Covering a molecule with small reduced density matrices: 10 electrons in 8 orbitals of carbonyl ylide

Carbonyl ylide (C₂H₄O, SMILES C=[O+][CH2-], with its heavy atoms numbered from the left). Bond lengths in Å: C1–O, O–C3 1.28; C1–H4, C3–H7 1.07. We keep 10 electrons in 8 localized RHF/def2-SVP orbitals, and freeze the other 14. Filled in the mean field: 1 = sp(O), 2 = σ(C1–H4), 3 = σ(C3–H7), 4 = π(C1–O–C3), 5 = p(C1) − p(C3). Empty: 6 = π*(C1–O–C3), 7 = σ*(C1–H4), 8 = σ*(C3–H7).

H = Σ h_pq E_pq + ½ Σ (pq|rs)(E_pq E_rs − δ_qr E_ps), where E_pq = a_p†a_q + b_p†b_q, and a and b annihilate up and down electrons. Our bounds are for this finite model, defined by these rounded integrals, with h_pq = h_qp, (pq|rs) = (qp|rs) = (rs|pq) and all others zero. Repulsion integrals under 8 were replaced by their mean field. All energies are in millihartree.
h11 = −4606, h22 = −3540, h33 = −3540, h44 = −4293, h55 = −3181, h66 = −3496, h77 = −2623, h88 = −2623, h12 = −64, h13 = −64, h17 = 53, h18 = 53, h23 = −10, h27 = −339, h38 = −339, h46 = 482, h78 = −24
(11|11) = 877, (11|22) = 291, (11|33) = 291, (11|44) = 614, (11|55) = 320, (11|66) = 464, (11|77) = 292, (11|88) = 292, (22|22) = 712, (22|33) = 154, (22|44) = 301, (22|55) = 328, (22|66) = 333, (22|77) = 647, (22|88) = 155, (33|33) = 712, (33|44) = 301, (33|55) = 328, (33|66) = 333, (33|77) = 155, (33|88) = 647, (44|44) = 599, (44|55) = 355, (44|66) = 470, (44|77) = 303, (44|88) = 303, (55|55) = 374, (55|66) = 383, (55|77) = 323, (55|88) = 323, (66|66) = 447, (66|77) = 333, (66|88) = 333, (77|77) = 643, (77|88) = 158, (88|88) = 643
(14|14) = 46, (16|16) = 26, (25|25) = 23, (26|26) = 18, (27|27) = 152, (35|35) = 23, (36|36) = 18, (38|38) = 152, (45|45) = 54, (46|46) = 115, (56|56) = 133, (57|57) = 13, (58|58) = 13, (67|67) = 13, (68|68) = 13
(11|12) = 9, (11|13) = 9, (11|17) = −43, (11|18) = −43, (11|27) = 41, (11|38) = 41, (11|46) = −192, (22|12) = −14, (22|17) = 15, (22|27) = 12, (22|38) = 16, (22|45) = 80, (22|46) = 18, (22|56) = 134, (33|13) = −14, (33|18) = 15, (33|27) = 16, (33|38) = 12, (33|45) = −80, (33|46) = 18, (33|56) = −134, (44|12) = 8, (44|13) = 8, (44|17) = −20, (44|18) = −20, (44|27) = 53, (44|38) = 53, (44|46) = −148, (55|27) = 61, (55|38) = 61, (55|46) = 22, (66|17) = −10, (66|18) = −10, (66|27) = 68, (66|38) = 68, (66|46) = −51, (77|12) = −12, (77|17) = 16, (77|38) = 17, (77|45) = 77, (77|46) = 16, (77|56) = 129, (88|13) = −12, (88|18) = 16, (88|27) = 17, (88|45) = −77, (88|46) = 16, (88|56) = −129
(14|16) = −33, (17|46) = 14, (18|46) = 14, (24|25) = 10, (24|26) = 9, (25|26) = 20, (25|57) = 14, (25|67) = 14, (26|57) = 13, (26|67) = 13, (27|45) = 23, (27|46) = 9, (27|56) = 38, (34|35) = −10, (34|36) = 9, (35|36) = −20, (35|58) = 14, (35|68) = −14, (36|58) = −13, (36|68) = 13, (38|45) = −23, (38|46) = 9, (38|56) = −38, (45|56) = 80, (57|67) = 13, (58|68) = −13

We want to raise a lower bound on the energy E of the lowest singlet by treating small clusters of orbitals exactly. Which clusters should they be, and how much does it matter that they agree where they overlap? The variational 2-RDM (two-electron reduced density matrix) lower bound, or bootstrap, is a semidefinite program. Its unknowns are the one- and two-body moments (expectation values), and it minimizes ⟨H⟩ under conditions that the true state meets. The moments that it finds, the minimizer, need not be those of any state. They can be taken real, and averaged over spin rotations and the changes of orbitals' signs that leave H unchanged. We start with the sum rules ⟨N⟩ = 10, ⟨E_pq N⟩ = 10⟨E_pq⟩ and ⟨S²⟩ = 0, and with ⟨O†O⟩ ≥ 0 for every O that removes two electrons (the P condition), adds two (Q) or moves one (G). At each step we try several further conditions, and keep the cheapest that gains at least half as much as the best.

For orbital 1, say, α1 = a1†a1, β1 = b1†b1, α1′ = 1 − α1, n1 = E11, m1 = 2 − n1, S1 is its spin, and s1 and d1 project on single and double occupation. A configuration lists the number of electrons in each orbital. The upper bound comes from a truncated configuration-interaction (CI) trial state, here multireference CISD (up to two electrons moved from 22222000, 22220200 or 22202200), at −22290.279. Its main configurations, with their weights rounded down, are 22222000 88.6%, 22220200 8.6%, 22202200 0.65%, 20222020 0.61%, 22022002 0.61%, 21221110 0.20%. We build several such states with the help of full CI, which is affordable here, and pick one with a small error. Full CI also guides the search, by showing how much is left to gain. Numbers are computed in floating point unless they are called proved. Proved bounds are rounded outwards. Unproved energies and gains can be off by 1 in their last digit, as we round them so that they add up. Working uses the printed numbers, an expectation value given without working uses the unrounded moments, and a 0 may be a small number rounded.

Step 1. P, Q and G give −22294.787, which leaves a gap of 4.508. We show a few of the moments, rounded, in units of 10⁻⁵. We mostly pick ones that differ a lot from the trial state's, or that a test below depends on.
moment | meaning | trial state | minimizer
d7 | σ*(C1–H4) doubly occupied | 690 | 896
m4n6 | holes in π(C1–O–C3) times electrons in π*(C1–O–C3) | 2881 | 3072
m5n6 | holes in orbital 5 times electrons in π*(C1–O–C3) | 35600 | 36473
n6n7 | electrons in π*(C1–O–C3) times electrons in σ*(C1–H4) | 561 | 1377
n7n8 | electrons in σ*(C1–H4) times electrons in σ*(C3–H7) | 1 | 523
E72² | a pair from σ(C1–H4) to σ*(C1–H4) | −16389 | −17728
E52E76 | electrons from σ(C1–H4) to orbital 5 and from π*(C1–O–C3) to σ*(C1–H4) | −3348 | −4649
Against the trial state, the minimizer changes the terms of H that move no electrons by +6.57. Among the others, it saves most on moving a pair from σ(C1–H4) to σ*(C1–H4) (−2.03), then a pair from σ(C3–H7) to σ*(C3–H7) (−2.03), then two electrons from σ(C1–H4) and orbital 5 to π*(C1–O–C3) and σ*(C1–H4) (−1.22).
With K = n6 + n7 + n8 electrons excited, ⟨K(K − 1)⟩/⟨K⟩ would be 1 for double excitations alone. It is 1.05 in the trial state and 1.24 in the minimizer, whose excitations come in larger bunches.

Erdahl's T1 condition is ⟨O†O + OO†⟩ ≥ 0 for any sum O of products of three annihilators. The three-body terms cancel. T2 is like T1, but for products of a creator followed by two annihilators. The negative eigenvalues of the whole T1 matrix, over spin orbitals, add up to −5555 in those units, with most weight on products of the orbitals 267 (10%), 368 (10%), 257 (9%) and 358 (9%). Those of T2 add up to −42335, led by 6†56 (3%), 5†56 (3%), 6†27 (3%) and 6†38 (3%).

To find the numbered tests, we scan thousands of simple inequalities at the minimizer, and pick a few that it breaks, favouring short ones with a large estimated gain.

(1) This tests the amplitude for moving a pair from orbital 5 to π*(C1–O–C3) with the T2 operators u = b7†a2a7, v = b6†a5a7 and w = b5†a6a7, writing (u,v) for ⟨u†v + vu†⟩.
(u,u) = ⟨α2α7β7′ + α2′α7′β7⟩ = ⟨α7 − α2′α7 + α2′β7 − α7β7⟩ = 955 − 914 + 881 − 896 = 26
(v,v) = ⟨α5β6′α7 + α5′β6α7′⟩ = ⟨α7 + α5′β6 − α5′α7 − β6α7⟩ = 955 + 9094 − 250 − 382 = 9417
(w,w) = ⟨β5′α6α7 + β5α6′α7′⟩ = ⟨1 − β5′ − α6 − α7 + β5′α6 + β5′α7 + α6α7⟩ = 100000 − 9170 − 10014 − 955 + 9094 + 299 + 306 = 89560
(u,v) = ⟨−a5†b7†b6a2⟩ = 1122
(u,w) = ⟨−a6†b7†b5a2⟩ = 2857
(v,w) = ⟨−a6†b6†b5a5⟩ = 28359
For O = 12u − 4v + w, (O,O) = 144(26) + 16(9417) + 89560 − 96(1122) + 24(2857) − 8(28359) = −22040, which is impossible. The trial state gives 3813.

(2) X = α6 + β6 − β4′ − α5′ − β5′ takes integer values, so X(X − 1) ≥ 0.
⟨½X(X − 1)⟩ = ⟨β4′ + α5′ + β5′ + β4′α5′ + β4′β5′ − β4′α6 − β4′β6 + α5′β5′ − α5′α6 − β5′α6 − α5′β6 − β5′β6 + α6β6⟩ = 823 + 9170 + 9170 + 56 + 1 − 713 − 823 + 8982 − 9142 − 9094 − 9094 − 9142 + 9749 = −57, which is impossible. The trial state gives 43.

We can ask that a few orbitals have a positive reduced density matrix, with only the electron numbers and spins that the other orbitals can complete. Its higher moments are new unknowns, shared with any other condition on those orbitals.
A condition's cost is its number of Lagrange multipliers: one for an equation or inequality, and r(r + 1)/2 for each spin block with r rows, which makes 6304 for P, Q and G. Its least eigenvalue is that of its matrix at the current minimizer, in the moments' units, with a row for each distinct product of operators. Its gain is the rise in the bound when we add it and solve again. A density matrix has a row for each allowed state. Higher moments are chosen to make the least eigenvalue as large as possible, even where kept conditions share them.
We rank the small sets of orbitals by an estimate of their gain, and try the leading ones and a few others. Once we have kept two sets of four orbitals, we rank only sets of three, and try a set of four only if a test points to it or it was a runner-up in the last step.
condition | cost | least eigenvalue | gain
density matrix of {2,5,7} | 105 | −7.7 | 0.240
density matrix of {2,6,7} | 105 | −5.1 | 0.153
density matrix of {3,5,8} | 105 | −7.7 | 0.240
density matrix of {4,5,6} | 105 | −3.9 | 0.073
density matrix of {2,5,6,7} | 902 | −8.8 | 1.353
density matrix of {3,5,6,8} | 902 | −8.8 | 1.353
We keep the density matrix of {2,5,6,7}, and the gap falls to 3.155.

T2′ extends T2 by letting each of its two squares add its own single annihilators, on any of the same orbitals, to O. Braces limit O to some orbitals. Doublet or quartet limits O to that spin. An independent density matrix keeps its higher moments to itself, which matters only if it has two or more orbitals in common with another. Three-positivity is ⟨O†O⟩ ≥ 0 for every O with terms of degree one and three, with the three-body moments as new unknowns.
How much of that density matrix was needed? Each of these follows from it, and is tried in its place.
condition | cost | least eigenvalue | gain | part of its gain
T1 on {2,5,6,7} | 220 | −208 | 0.508 | 38%
quartet T2 on {2,5,6,7} | 300 | −212 | 1.088 | 80%
density matrices of {2,5,6}, {2,5,7}, {2,6,7} and {5,6,7} | 420 | −7.7 | 0.376 | 28%
independent density matrices of {2,5,6}, {2,5,7}, {2,6,7} and {5,6,7} | 420 | – | 0.321 | 24%
T2′ on {2,5,6,7} | 2928 | −488 | 1.252 | 93%
T1 on {2,5,6,7} plus T2′ on {2,5,6,7} | 3148 | – | 1.252 | 93%
three-positivity on {2,5,6,7} | 5732 | −347 | 1.351 | over 99%

Step 2. The unit is now 10⁻⁴.
moment | meaning | trial state | minimizer
d8 | σ*(C3–H7) doubly occupied | 69 | 89
n6n8 | electrons in π*(C1–O–C3) times electrons in σ*(C3–H7) | 56 | 135
n7n8 | electrons in σ*(C1–H4) times electrons in σ*(C3–H7) | 0 | 60
S5·S8 | spin correlation of orbital 5 and σ*(C3–H7) | 3 | 9
E83² | a pair from σ(C3–H7) to σ*(C3–H7) | −1639 | −1774

(3) W = S6·S8 − 2 S5·S8 vanishes unless σ*(C3–H7) has an unpaired electron. If only orbital 6 has one too, W ≥ −¾, and if only 5 has, W ≥ −½. If both have, W is −¼ in the quartet and ¼ ± ½√7 in the doublets. So, rounding down, W ≥ −(9/8) s8.
⟨(9/8) s8 + S6·S8 − 2 S5·S8⟩ = (9/8)(13) + (−12) − 2(9) ≈ −15.4, which is impossible. The trial state gives 9.

(4) The spin of orbital 5 can couple to σ*(C3–H7) only while that holds one electron, and S5·S8 is −¾ in a singlet and ¼ in a triplet. So S5·S8 ≤ ¼ s8.
⟨¼ s8 − S5·S8⟩ = ¼(13) − 9 = −5.75, which is impossible. The trial state gives 3.8.

condition | cost | least eigenvalue | gain if independent | gain
density matrix of {5,8} | 15 | −3.1 | – | 0.036
density matrix of {2,3,5} | 105 | −0.54 | 0.017 | 0.018
density matrix of {3,5,8} | 105 | −0.94 | – | 0.313
density matrix of {3,6,8} | 105 | −0.77 | – | 0.226
density matrix of {5,6,8} | 105 | −0.81 | 0.056 | 0.056
density matrix of {3,4,5,8} | 902 | −0.31 | – | 0.613
density matrix of {3,5,6,8} | 902 | −0.89 | 1.501 | 1.501
We keep the density matrix of {3,5,6,8}, and the gap falls to 1.654.

Step 3. The unit is now 10⁻⁵.
moment | meaning | trial state | minimizer
m3n7 | holes in σ(C3–H7) times electrons in σ*(C1–H4) | 1 | 337
n7n8 | electrons in σ*(C1–H4) times electrons in σ*(C3–H7) | 1 | 497
S7·S8 | spin correlation of σ*(C1–H4) and σ*(C3–H7) | 0 | 92
E87 | an electron from σ*(C1–H4) to σ*(C3–H7) | 72 | 280
E72² | a pair from σ(C1–H4) to σ*(C1–H4) | −16389 | −16849

The negative eigenvalues of T1 add up to −3146, led by 267 (11%), 368 (11%), 257 (8%) and 358 (8%). Those of T2 add up to −17491, led by 5†27 (3%), 5†38 (3%), 7†67 (3%) and 8†68 (3%).

(5) This tests the amplitude for moving an electron from σ*(C1–H4) to σ*(C3–H7) with the T1 operators u = b2a3a7, v = b2a3a8 and w = a2a3b7.
(u,u) = ⟨β2α3α7 + β2′α3′α7′⟩ = ⟨α7 + β2′α3′ − β2′α7 − α3′α7⟩ = 882 + 41 − 764 − 98 = 61
(v,v) = ⟨β2α3α8 + β2′α3′α8′⟩ = ⟨α8 + β2′α3′ − β2′α8 − α3′α8⟩ = 882 + 41 − 71 − 810 = 42
(w,w) = ⟨α2α3β7 + α2′α3′β7′⟩ = ⟨β7 + α2′α3′ − α2′β7 − α3′β7⟩ = 882 + 72 − 764 − 71 = 119
(u,v) = ⟨a8†a7 − a8†a7β2′ − a8†a7α3′⟩ = 140 − 11 − 15 = 114
(u,w) = ⟨−a2†b7†b2a7⟩ = −46
(v,w) = ⟨−a8†b2†b7a2⟩ = −4
For O = 2u − 2v + w, (O,O) = 4(61) + 4(42) + 119 − 8(114) + 4(−46) − 4(−4) = −549, which is impossible. The trial state gives 430.

condition | cost | least eigenvalue | gain if independent | gain
density matrix of {1,4,6} | 105 | −0.07 | – | 0.000
density matrix of {1,7,8} | 105 | −12 | – | 0.019
density matrix of {2,7,8} | 105 | −12 | 0.045 | 0.081
density matrix of {3,7,8} | 105 | −12 | 0.045 | 0.081
density matrix of {2,3,7,8} | 902 | −4.6 | 0.142 | 0.179
density matrix of {3,4,5,8} | 902 | −0.77 | 0.051 | 0.060
The last addition has cut the gain of the density matrix of {3,4,5,8} from 0.613 to 0.060. We keep the density matrix of {2,3,7,8}, and the gap falls to 1.475.

In one more step we solve with 4 conditions, but the one that we would keep narrows the gap by only 1%. We stop without it.

These three additions cost 2706. Leaving out each addition in turn would lose 1.266, 1.266 and 0.179. For comparison, P, Q and G would leave 1.781 with all of T1 at a cost of 15792, or 0.439 with all of T2′ at a cost of 164856.

For the conditions that we kept, the Lagrange multipliers write H as a constant plus terms with nonnegative expectation values (a sum-of-squares certificate, too long to print). Rounding them and the trial state, checking in exact arithmetic and rounding the result outwards proves −22291.755 ≤ E ≤ −22290.279.
Evaluating the certificate in the trial state shows where the remaining gap is, rounded so as to add up: 0.022 in P, 0.201 in Q, 0.889 in G, 0.151 in the density matrix of {2,5,6,7}, 0.150 in the density matrix of {3,5,6,8} and 0.062 in the density matrix of {2,3,7,8}. Full CI gives −22290.646, so 0.367 of the gap is the trial state's own error.